Sharing the kinetic energy among the terms of the potential −4/√r + r³ in four dimensions

In the continuum in four dimensions, H = −∇² + V(r) (ħ = 1, mass ½), with V(r) = −4/√r + r³. Bound the lowest level E for ℓ = 0, ℓ = 2 and ℓ = 4 by splitting H into two one-term problems. Errors, in brackets, are relative to the kinetic energy.

Bounds are rounded outwards (lower ones down, upper ones up), and the scaled levels ε are rounded down. Errors come from the printed numbers.

Give each term a share x of T = −∇². The lowest level of a sum is at least the sum of the lowest levels, which by scaling are 4^(4/3) ε/x^(1/3) for −4/√r and x^(3/5) ε for r³. Each ε is the level for coefficients of unit size. It depends on λ, where the centrifugal term is (λ² − ¼)/r². Validated node counts bound ε from below. The best shares make ⟨T⟩ equal in the pieces' own ground states. Next, λ²/r² can have its own shares y, so that a piece's kinetic part is proportional to x(−d²/dr² − 1/(4r²)) + yλ²/r², and its own λ is λ√(y/x). The best y make the pieces agree on ⟨1/r²⟩ too. Moments are uncertified, as is a piece's slack, which is its energy in the true state minus its lowest level. Errors are measured from the middle of the true level's interval.

For ℓ = 0, λ = 1, and the true level has 0.69614 < E < 0.69615, ⟨T⟩ ≈ 3.35 and ⟨1/r²⟩ ≈ 1.73. With ε = −0.34284 and 4.78991, equal shares give −2.743 + 3.160, or E ≥ 0.41 (8.5%), and ⟨T⟩ ≈ 1.83 and 3.79. Shares 0.318 and 0.682 give −3.1893 + 3.8071, or E ≥ 0.617 (2.4%), with ⟨T⟩ ≈ 3.34 and 3.35, and ⟨1/r²⟩ ≈ 2.06 and 1.60. With both kinds of share:
term | x | y | own λ | ε | level | ⟨1/r²⟩ | share of slack
−4/√r | 0.19 | 0.427 | 1.4991 | −0.286691 | −3.1665 | 1.75 | 80%
r³ | 0.81 | 0.573 | 0.84108 | 4.35688 | 3.8394 | 1.75 | 20%
This sums to E ≥ 0.672 (0.72%), so y removes 69% of the error. The radial function exp(−½(r/b)²) has ⟨H⟩ ≈ 2/b² − 3.67625/√b + 3.32335b³. At b = 0.773 that is 3.347118 − 4.181338 + 1.535022, so E ≤ 0.7009 (0.14%). The radial function exp(−½(r/b)^1.9) has ⟨H⟩ ≈ 1.8070053/b² − 3.596123/√b + 3.9027513b³. At b = 0.733 that is 3.363191 − 4.200322 + 1.537032, so E ≤ 0.7000 (0.12%).

For ℓ = 2, λ = 3, and the true level has 7.36248 < E < 7.36249, ⟨T⟩ ≈ 6.77 and ⟨1/r²⟩ ≈ 0.557. With ε = −0.200595 and 10.6924, equal shares give −1.605 + 7.054, or E ≥ 5.44 (28%), and ⟨T⟩ ≈ 1.07 and 8.47. Shares 0.125 and 0.875 give −2.5474 + 9.8692, or E ≥ 7.321 (0.61%), with ⟨T⟩ ≈ 6.79 and 6.77, and ⟨1/r²⟩ ≈ 0.626 and 0.550. With both kinds of share:
term | x | y | own λ | ε | level | ⟨1/r²⟩
−4/√r | 0.052 | 0.149 | 5.0782 | −0.148204 | −2.52119 | 0.559
r³ | 0.948 | 0.851 | 2.8424 | 10.2016 | 9.87992 | 0.557
This sums to E ≥ 7.3587 (0.056%), so y removes 91% of the error. The radial function r² exp(−½(r/b)^2.1) has ⟨H⟩ ≈ 4.504219/b² − 3.03181/√b + 7.27961b³. At b = 0.816 that is 6.76455 − 3.35627 + 3.95529, so E ≤ 7.3636 (0.016%).

For ℓ = 4, λ = 5, and the true level has 14.200759 < E < 14.200760, ⟨T⟩ ≈ 10.6 and ⟨1/r²⟩ ≈ 0.350. With ε = −0.149577 and 17.2122, equal shares give −1.20 + 11.36, or E ≥ 10.1 (39%), and ⟨T⟩ ≈ 0.798 and 13.6. Shares 0.0716 and 0.9284 give −2.2872 + 16.4618, or E ≥ 14.174 (0.25%), with ⟨T⟩ ≈ 10.6 and 10.6, and ⟨1/r²⟩ ≈ 0.379 and 0.348. With both kinds of share:
term | x | y | own λ | ε | level | ⟨1/r²⟩
−4/√r | 0.026 | 0.0808 | 8.8143 | −0.105871 | −2.26916 | 0.350
r³ | 0.974 | 0.9192 | 4.8573 | 16.7309 | 16.46852 | 0.350
This sums to E ≥ 14.1993 (0.014%), so y removes 95% of the error. The radial function r⁴ exp(−½(r/b)^2.2) has ⟨H⟩ ≈ 7.768373/b² − 2.79402/√b + 10.554136b³. At b = 0.855 that is 10.626686 − 3.021666 + 6.596613, so E ≤ 14.20164 (0.0083%).